Weighted clusters for the spin-1/2 XXZ model on the bilayer kagome lattice, J = (1, 1), Δ = 0.5

Spins 1/2 sit on the infinite bilayer kagome lattice. Its 2D cell has six sites (A1 to A6), and A2(0,1) is A2 shifted by (0,1) cells. Each cell's 15 bonds form two symmetry classes:
class 1, J₁ = 1: A1–A2, A1–A2(0,1), A1–A3, A1–A3(−1,1), A2–A3, A2–A3(−1,0), A4–A5, A4–A5(−1,1), A4–A6, A4–A6(0,1), A5–A6, A5–A6(1,0) (in a layer, making separate nets)
class 2, J₂ = 1: A1–A4, A2–A6, A3–A5 (rungs, making dimers)
H = Σ J (SˣᵢSˣⱼ + SʸᵢSʸⱼ + Δ SᶻᵢSᶻⱼ) counts each bond once, with Δ = 0.5 and ħ = 1. Bound the ground-state energy per site, e.

Bounds are rounded outwards (lower ones down, upper ones up). Unless stated otherwise, gaps and percentages come from the printed numbers.

Let t₁, t₂ be the means of ⟨SˣSˣ + SʸSʸ⟩ over each class and z₁, z₂ those of ⟨SᶻSᶻ⟩ over each class. Then e = 2t₁ + 0.5 t₂ + z₁ + 0.25 z₂. One bond splits by its total Sᶻ, with levels −0.625, 0.375, 0.125. Term by term, e ≥ −(5/2) × 0.625 = −1.5625.

Any state bounds e from above. These repeat a unit along the given cell vectors, perhaps with commuting or disjoint gates on top, so that interval arithmetic can evaluate them on the infinite lattice.
optimized unit | repeated by | e ≤
six unentangled spins | (1,0) (0,1) | −0.375 + 10⁻⁶
six spins with 15 commuting gates exp(−iθSᶻSᶻ), one a bond, in local axes | (1,0) (0,1) | −0.4504
one 14-site and one 10-site cluster | (2,0) (0,2) | −0.4623
one 12-site cluster joined by three 4-site gates | (1,0) (1,−2) | −0.4866

For Anderson's cluster bound, spread one cell's total couplings, 12 for t₁, 3 for t₂, 6 for z₁ and 1.5 for z₂, over the matching terms in a cluster, to make an operator W. Averaged over its symmetry copies, ⟨W⟩ = 6e in the ground state, so e ≥ λ/6 for its lowest eigenvalue λ. The weights can be tuned, and other terms added with weights that cancel over equivalent places, since neither changes that average. These are six of 43 clusters tried with tuned weights, each the best trade-off of bound and simplicity in its size range, except V, picked as a weaker contrast:
I, A1 with four of its five neighbours: A1, A2, A3, A2(0,1), A4
II, A1 with its five neighbours and one further site: A1, A2, A3, A2(0,1), A3(−1,1), A4, A5(−1,1)
III, a class-1 triangle with six of its nine neighbours: A1, A2, A3, A4, A5, A1(1,−1), A3(−1,1), A2(1,0), A2(0,1)
IV, a class-1 triangle with its nine neighbours: A1, A2, A3, A4, A5, A6, A1(0,−1), A2(1,0), A2(0,1), A3(−1,0), A1(1,−1), A3(−1,1)
V, a class-1 hexagon with six of its twelve neighbours: A1, A3, A2(1,0), A1(1,0), A3(0,1), A2(0,1), A4, A5, A4(1,0), A5(0,1), A6(1,0), A6(0,1)
VI, A1 with its five neighbours and eight further sites: A1, A2, A3, A2(0,1), A3(−1,1), A4, A5(−1,1), A6(0,1), A5, A6, A2(−1,1), A1(−1,1), A2(1,0), A1(1,−1)

The table has certified lower bounds on e, with the number of free weights in brackets. The gap is from a row's best bound to the best trial state's energy, relative to that energy's magnitude, 0.4866.
cluster | sites | bonds by class | equal weights | tuned weights | added pair terms | added four-site terms | gap | seconds
I | 5 | 4+1 | −0.7341 | −0.5972 (6) | −0.5862 (10) | −0.5812 (19) | 19% | 0.1
II | 7 | 7+2 | −0.6496 | −0.5500 (14) | −0.5473 (28) | −0.5411 (159) | 11% | 0.7
III | 9 | 10+2 | −0.6497 | −0.5453 (10) | −0.5427 (20) | not run | 12% | 0.7
IV | 12 | 15+3 | −0.6434 | −0.5427 (6) | −0.5408 (8) | not run | 11% | 2
V | 12 | 12+6 | −0.8539 | none free | none free | none free | 75% | 0.6
VI | 14 | 18+5 | −0.6070 | −0.5354 (20) | −0.5319 (66) | not run | 9.3% | 39
On VI, tuned weights close 59% of the gap from −0.6070 and added pair terms 2.9%. The 7 sites of II beat the 12 of V by 0.3128.

Number the sites of IV from 1 to 12. Each row's terms share its weight evenly.
for | terms | equal weight | mean in a ground state of that W | tuned weight
t₁ | 1–2, 1–3, 2–3 | 2.4 | −0.134 | 6.103
t₁ | 1–9, 1–12, 2–7, 2–10, 3–8, 3–11 | 4.8 | 0.000 | 4.594
t₁ | 4–5, 4–6, 5–6 | 2.4 | −0.134 | −0.104
t₁ | 7–10, 8–11, 9–12 | 2.4 | −0.500 | 1.407
t₂ | 1–4, 2–6, 3–5 | 3 | −0.428 | 3
z₁ | 1–2, 1–3, 2–3 | 1.2 | −0.055 | 2.429
z₁ | 1–9, 1–12, 2–7, 2–10, 3–8, 3–11 | 2.4 | 0.000 | 2.663
z₁ | 4–5, 4–6, 5–6 | 1.2 | −0.055 | 1.069
z₁ | 7–10, 8–11, 9–12 | 1.2 | −0.250 | −0.161
z₂ | 1–4, 2–6, 3–5 | 1.5 | −0.201 | 1.5
Equal weights let t₁ be −0.500 on 7–10 but 0.000 on the equivalent 1–9. Tuning gives these two terms the weights 0.47 and 0.77, and both means become −0.137 in a mixture of the tuned W's lowest states. For total Sᶻ = 0, 1, 2, 3, 4, W's lowest levels are −3.2557, −3.2490, −3.1902, −3.0836, −2.2732, and no other sector goes below the least of them. With these rounded weights, interval Cholesky factorization proves W ≥ −3.2557, so e ≥ −0.5427.

That optimum still tells apart operators that the lattice makes equivalent. Added terms equalize the sets (a) and (b) in turn.
set | added terms | mean just before its turn | weight
(a) | SˣSˣ + SʸSʸ on 1–5, 1–6, 2–4, 2–5, 3–4, 3–6 | 0.099 | −2.288
(a) | SˣSˣ + SʸSʸ on 4–9, 4–12, 5–8, 5–11, 6–7, 6–10 | 0.106 | 2.288
(b) | Sᶻ₁Sᶻ₅, Sᶻ₁Sᶻ₆, Sᶻ₂Sᶻ₄, Sᶻ₂Sᶻ₅, Sᶻ₃Sᶻ₄, Sᶻ₃Sᶻ₆ | 0.028 | −1.348
(b) | Sᶻ₆Sᶻ₇, Sᶻ₅Sᶻ₈, Sᶻ₄Sᶻ₉, Sᶻ₆Sᶻ₁₀, Sᶻ₅Sᶻ₁₁, Sᶻ₄Sᶻ₁₂ | 0.035 | 1.348
The ten earlier weights are now 5.792, 5.453, −0.219, 0.974, 3, 3.319, 2.497, 0.435, −0.251, 1.5. With this rounding, W ≥ −3.2447, so e ≥ −0.5408, a gain of 0.0019. With unrounded weights, the two steps bring 44% and 56% of the gain.

The best lower bound is the table's entry for VI with added pair terms, whose certificate isn't printed. So −0.5319 ≤ e ≤ −0.4866, which is 0.1116 to 0.1569 below the unentangled state's −0.375.
uncertified mean | optimum of cluster VI | best trial state | difference × coefficient in e
t₁ | −0.1337 | −0.1144 | 0.0386
t₂ | −0.3523 | −0.3591 | −0.0034
z₁ | −0.0513 | −0.0415 | 0.0098
z₂ | −0.1480 | −0.1465 | 0.0004
The last column adds up to 0.0454, which differs from cluster VI's gap of 0.0453 owing to rounding.

Retuning cluster IV, without added terms, at other values of Δ gives these bounds, beside its uncertified means:
Δ | e ≥ | t₁ | t₂ | z₁ | z₂
−0.1 | −0.4455 | −0.14 | −0.37 | −0.03 | −0.13
0.1 | −0.4742 | −0.14 | −0.37 | −0.04 | −0.14
0.3 | −0.5067 | −0.14 | −0.36 | −0.05 | −0.14
0.7 | −0.5814 | −0.14 | −0.34 | −0.06 | −0.16
0.9 | −0.6224 | −0.13 | −0.33 | −0.06 | −0.16
1.3 | −0.7098 | −0.13 | −0.32 | −0.07 | −0.17
Used as a trial state at another Δ, the original ground state has energy e + (2z₁ + 0.5 z₂)(Δ − 0.5), which can't be below that row's bound. Since e ≤ −0.4866, Δ = 1.3 gives 2z₁ + 0.5 z₂ ≥ (−0.7098 + 0.4866)/0.8 ≥ −0.279 and Δ = −0.1 gives 2z₁ + 0.5 z₂ ≤ (−0.4455 + 0.4866)/(−0.6) ≤ −0.068.